Is there a gap in a qubit chain with the moves 0111 ↔ 1011 and 1010 ↔ 1100?

Each site of an infinite chain has the states |0⟩, |1⟩, and H = Σhᵢ, where hᵢ acts on 4 consecutive sites as P₁ + P₂ + (1/2)P₃, with orthogonal projectors on
P₁: |0111⟩ − 2|1011⟩
P₂: 2|1010⟩ − |1100⟩
P₃: the span of |0010⟩, |0011⟩, |1000⟩
Bound Δ, the infimum of the positive spectrum over all finite defects and domain walls between zero-energy states.

All bounds are rounded outwards (lower ones down, upper ones up). The percentage width comes from the printed bounds, as does the percentage after “at least”, which is rounded down.

The moves conserve the count N(1). Up to period 3, the repeating patterns on which no term acts are 0 and 1.

Upper bounds. H maps a finite defect in such patterns only to other shapes and positions of it, and any positive level among these is at least Δ (z is the Bloch phase per step, tried at ±1). A search of hundreds of defects for low levels gave these examples:
- …000 1 000… cannot move. On it H = 1.
- …111 000… and …111 01 000… form a closed class, which stays in place. On it 10H = [[7,−4], [−4,13]]. Here the lowest level is 1/2.
- …111 0 111… only hops, in steps of 1. On it 5H = 5 − 2z − 2z⁻¹. At z = 1 this is 1/5.

On 5 sites, h₁+h₂ splits the strings on which it acts into connected classes:
00010 (and 9 more with this spectrum): 1/2
00111 01011 (and 1 more with this spectrum): [[7,−4], [−4,8]]/10, characteristic polynomial 10x² − 15x + 4, eigenvalues (15 − √65)/20, (15 + √65)/20
01010 01100 (and 3 more with this spectrum): [[4,−2], [−2,1]]/5, eigenvalues 0, 1
01111 10111 11011: [[1,−2,0], [−2,5,−2], [0,−2,4]]/5, eigenvalues 0, 3/5, 7/5

On 7 sites, h₁+h₂+h₃+h₄ has these lowest classes:
0011101 0101101 (and 3 more with this spectrum): [[7,−4], [−4,8]]/10, characteristic polynomial 10x² − 15x + 4, eigenvalues (15 − √65)/20, (15 + √65)/20
0011110 0101110 0110110: [[7,−4,0], [−4,10,−4], [0,−4,8]]/10, characteristic polynomial 50x³ − 125x² + 87x − 16, eigenvalues 0.292, 0.752, 1.46
the 10 strings connected to 0011111: eigenvalues 0.273, 0.410, 0.538, 0.592, …
0110101 0111001 1010101 1011001 1100101: [[8,−4,0,0,0], [−4,4,0,−4,0], [0,0,16,−4,−4], [0,−4,−4,10,0], [0,0,−4,0,7]]/10, characteristic polynomial 1250x⁵ − 5625x⁴ + 8825x³ − 5750x² + 1332x − 16, eigenvalues 0.0127, 0.515, 0.851, 1.19, …
0111010 0111100 1011010 1011100 1101010 1101100 1110010: [[10,−4,−4,0,0,0,0], [−4,4,0,−4,0,0,0], [−4,0,16,−4,0,0,0], [0,−4,−4,12,0,−4,0], [0,0,0,0,16,−4,−4], [0,0,0,−4,−4,10,0], [0,0,0,0,−4,0,7]]/10, eigenvalues 0.00287, 0.475, 0.723, 1, …
0111111 1011111 1101111 1110111 1111011: [[1,−2,0,0,0], [−2,5,−2,0,0], [0,−2,5,−2,0], [0,0,−2,5,−2], [0,0,0,−2,4]]/5, characteristic polynomial x(25x² − 40x + 11)(25x² − 60x + 31), eigenvalues 0, (4 − √5)/5, (6 − √5)/5, (4 + √5)/5, (6 + √5)/5

A short certificate, checked exactly, is M = 0.15{h₁,h₂} + 0.25{h₂,h₃} + 0.35{h₃,h₄} + 0.25{h₄,h₅} + 0.7{h₁,h₃} + 0.2{h₂,h₄} + 0.1{h₃,h₅} + 0.4{h₁,h₄} + 0.6{h₂,h₅} + {h₁,h₅} + ΣᵢΣ_P aᵢ(P) g(P) Pᵢ ≥ 0, where h = Σg(P) P:
projector | g | a₁, a₂, a₃, a₄, a₅ | g − Σa
P₁ | 1 | 0.05, 0.16, 0.25, 0.25, 0.1 | 0.19
P₂ | 1 | −0.05, 0.3, 0.3, 0.2, 0.06 | 0.19
P₃ | 1/2 | 0.05, 0.1, 0.05, 0.06, 0.05 | 0.19
The anticommutators have total weight 1 at each distance up to 4, as in H², and farther terms commute and have products ≥ 0. So the translates of M add up to at most H² − 0.19H, and Δ ≥ 0.19.

Lower bounds. Let εₘ be the least nonzero level of m consecutive terms with open ends. Terms more than 3 apart commute, so their products are ≥ 0, and ‖h‖ ≤ 1. Squaring the block and adding its translates, as Knabe did, then gives Δ ≥ (mεₘ − 3²)/(m − 3), which no length below makes positive. More flexibly, a semidefinite program makes Σᵢⱼhᵢhⱼ/(m − |i − j|) − γΣhᵢ/m + Y⊗1 − 1⊗Y ≥ 0 on the block, where Y acts on the excited states of m − 1 terms, within each class of strings that they connect. Over all translates Y cancels and only distant products are missing, so H² ≥ γH and Δ ≥ γ.
m | largest matrix | εₘ ≥ | in the class of | unknowns in Y | γ | seconds
4 | 10 | 0.00287 | 0111010 | 80 | 0.185 | 0.3
5 | 15 | 0.000697 | 01111010 | 253 | 0.199999 | 0.6
6 | 33 | 0.000172 | 011111010 | – | not run | 0.1
7 | 54 | 0.00004 | 0111111010 | – | not run | 0.2
8 | 105 | 0.00001 | 01111111010 | – | not run | 0.2
9 | 187 | 0.000002 | 011111111010 | – | not run | 0.4

What mattered at m = 5. Each version of that inequality is limited by a worst block state (uncertified), whose products at distance 0, 1, … add up to about the best γ, in units of its energy. With Y = 0 it has <1, 1, 49, ≈0, 50% of its energy on successive terms, whereas Y forces equal shares.
version | % of its energy in the leading parts of h | products by distance | γ
Y = 0 | P₂: 81, P₁: 10, P₃: 9 | 0.956, −0.030, −1.541, 0.002, 0.0001 | none
no products beyond distance 3 | P₁: 100 | 1.000, −0.800, ≈0, ≈0 | 0.199999
full | P₁: 100 | 1.000, −0.800, ≈0, ≈0, ≈0 | 0.199999

So 0.199999 ≤ Δ ≤ 1/5, a width of under 0.001% of the upper bound. The level ε₉ ≤ 0.000003, with ≈0, ≈0, ≈0, <1, <1, 2, 46, ≈0, 52% of its energy on successive terms, lies at least 99% below Δ: the ends put it inside the bulk gap.